Concavity in a coupling for the quantum Fredrickson–Andersen model on a square

The bonds ⟨ij⟩ are 1–2, 1–4, 2–3, 3–4. Each site is 0 or 1 (excited, at energy δ), and at least one is excited. A site flips with amplitude −g times its number of excited neighbours. Bound the lowest eigenvalue E(δ) over the whole range given, and at its midpoint the ground-state mean O of dH/dδ, which is the number of excited sites.
  (a) g = 1; 10 ≤ δ ≤ 14
  (b) g = 1; 0 ≤ δ ≤ 2
  (c) g = 1; 9 ≤ δ ≤ 15

Bounds are rounded outwards (lower ones down, upper ones up). Percentages come from the rounded numbers as printed.

(a) No off-diagonal element is positive, so by Perron–Frobenius some ground state is nonnegative and has every symmetry. Up to the site permutations (1 2 3 4) and (1 3), the amplitudes (with their weights) are ψ₁ on 1000 (4), ψ₂ on 1100 (4), ψ₃ on 1010 (2), ψ₄ on 1110 (4), ψ₅ on 1111 (1). The weight w counts the configurations that share an amplitude. H is symmetric for the squared norm Σ wψ², and ⟨H⟩ = Σ wψ(Hψ)/Σ wψ². On the amplitudes, H acts as
  (Hψ)₁ = δψ₁ − 2ψ₂
  (Hψ)₂ = −2ψ₁ + 2δψ₂ − 2ψ₄
  (Hψ)₃ = 2δψ₃ − 4ψ₄
  (Hψ)₄ = −2ψ₂ − 2ψ₃ + 3δψ₄ − 2ψ₅
  (Hψ)₅ = −8ψ₄ + 4δψ₅

For any positive ψ, the lowest level is a weighted average of the entry-by-entry ratios Hψ/ψ, as the overlap of ψ with that nonnegative ground state shows. So the least ratio is a lower bound (Barta). Barta's bound at the two ends:
  at δ = 10, ψ = (25, 5, 1, 1, 1) gives Hψ = (240, 48, 16, 16, 32) and E ≥ 48/5 = 9.6
  at δ = 14, ψ = (49, 7, 1, 1, 1) gives Hψ = (672, 96, 24, 24, 48) and E ≥ 96/7 ≥ 13.71
A minimum of linear functions is concave, so in between E lies above the chord through these bounds: E ≥ −0.675 + 1.0275δ.

The trial state (6, 1, 0, 0, 0) gives
  E ≤ [−48 − 48 + (144 + 8)δ]/(144 + 4) = (−96 + 152δ)/148,
so 11.655 ≤ E(12) ≤ 11.68. The midpoint's ground state is a trial state at both ends, so E(midpoint ± s) ≤ E(midpoint) ± sO. Thus (13.71 − 11.68)/2 ≤ O ≤ (11.68 − 9.6)/2, or 1.015 ≤ O ≤ 1.040. Numerically (uncertified) E(12) ≈ 11.671 and O ≈ 1.027, so the range is 2.4% of |O|.

(b) Now
  (Hψ)₁ = δψ₁ − 2ψ₂
  (Hψ)₂ = −2ψ₁ + 2δψ₂ − 2ψ₄
  (Hψ)₃ = 2δψ₃ − 4ψ₄
  (Hψ)₄ = −2ψ₂ − 2ψ₃ + 3δψ₄ − 2ψ₅
  (Hψ)₅ = −8ψ₄ + 4δψ₅

Barta's bound at the two ends:
  at δ = 0, ψ = (6, 16, 28, 37, 55) gives Hψ = (−32, −86, −148, −198, −296) and E ≥ −296/55 ≥ −5.39
  at δ = 2, ψ = (1, 1, 1, 1, 1) gives Hψ = (0, 0, 0, 0, 0) and E ≥ 0
The chord gives E ≥ −5.39 + 2.695δ.

The trial state (4, 7, 11, 12, 15) gives
  E ≤ [−224 − 896 − 1056 − 3168 − 1440 + (64 + 392 + 484 + 1728 + 900)δ]/(64 + 196 + 242 + 576 + 225) = (−6784 + 3568δ)/1303,
so −2.695 ≤ E(1) ≤ −2.46. The ends then give (2.46) ≤ O ≤ (−2.46 + 5.39), or 2.460 ≤ O ≤ 2.930. Numerically E(1) ≈ −2.469 and O ≈ 2.725, so the range is 17% of |O|.

(c) Now
  (Hψ)₁ = δψ₁ − 2ψ₂
  (Hψ)₂ = −2ψ₁ + 2δψ₂ − 2ψ₄
  (Hψ)₃ = 2δψ₃ − 4ψ₄
  (Hψ)₄ = −2ψ₂ − 2ψ₃ + 3δψ₄ − 2ψ₅
  (Hψ)₅ = −8ψ₄ + 4δψ₅

Barta's bound at the two ends:
  at δ = 9, ψ = (32, 7, 1, 1, 1) gives Hψ = (274, 60, 14, 9, 28) and E ≥ 137/16 ≥ 8.56
  at δ = 15, ψ = (60, 8, 1, 1, 1) gives Hψ = (884, 118, 26, 25, 52) and E ≥ 221/15 ≥ 14.73
The chord gives E ≥ −0.692 + 1.028δ, with its left end kept and its slope rounded down.

The trial state (6, 1, 0, 0, 0) gives
  E ≤ [−48 − 48 + (144 + 8)δ]/(144 + 4) = (−96 + 152δ)/148,
so 11.644 ≤ E(12) ≤ 11.68. The ends then give (14.73 − 11.68)/3 ≤ O ≤ (11.68 − 8.56)/3, or 1.016 ≤ O ≤ 1.040. Numerically E(12) ≈ 11.671 and O ≈ 1.027, so the range is 2.3% of |O|.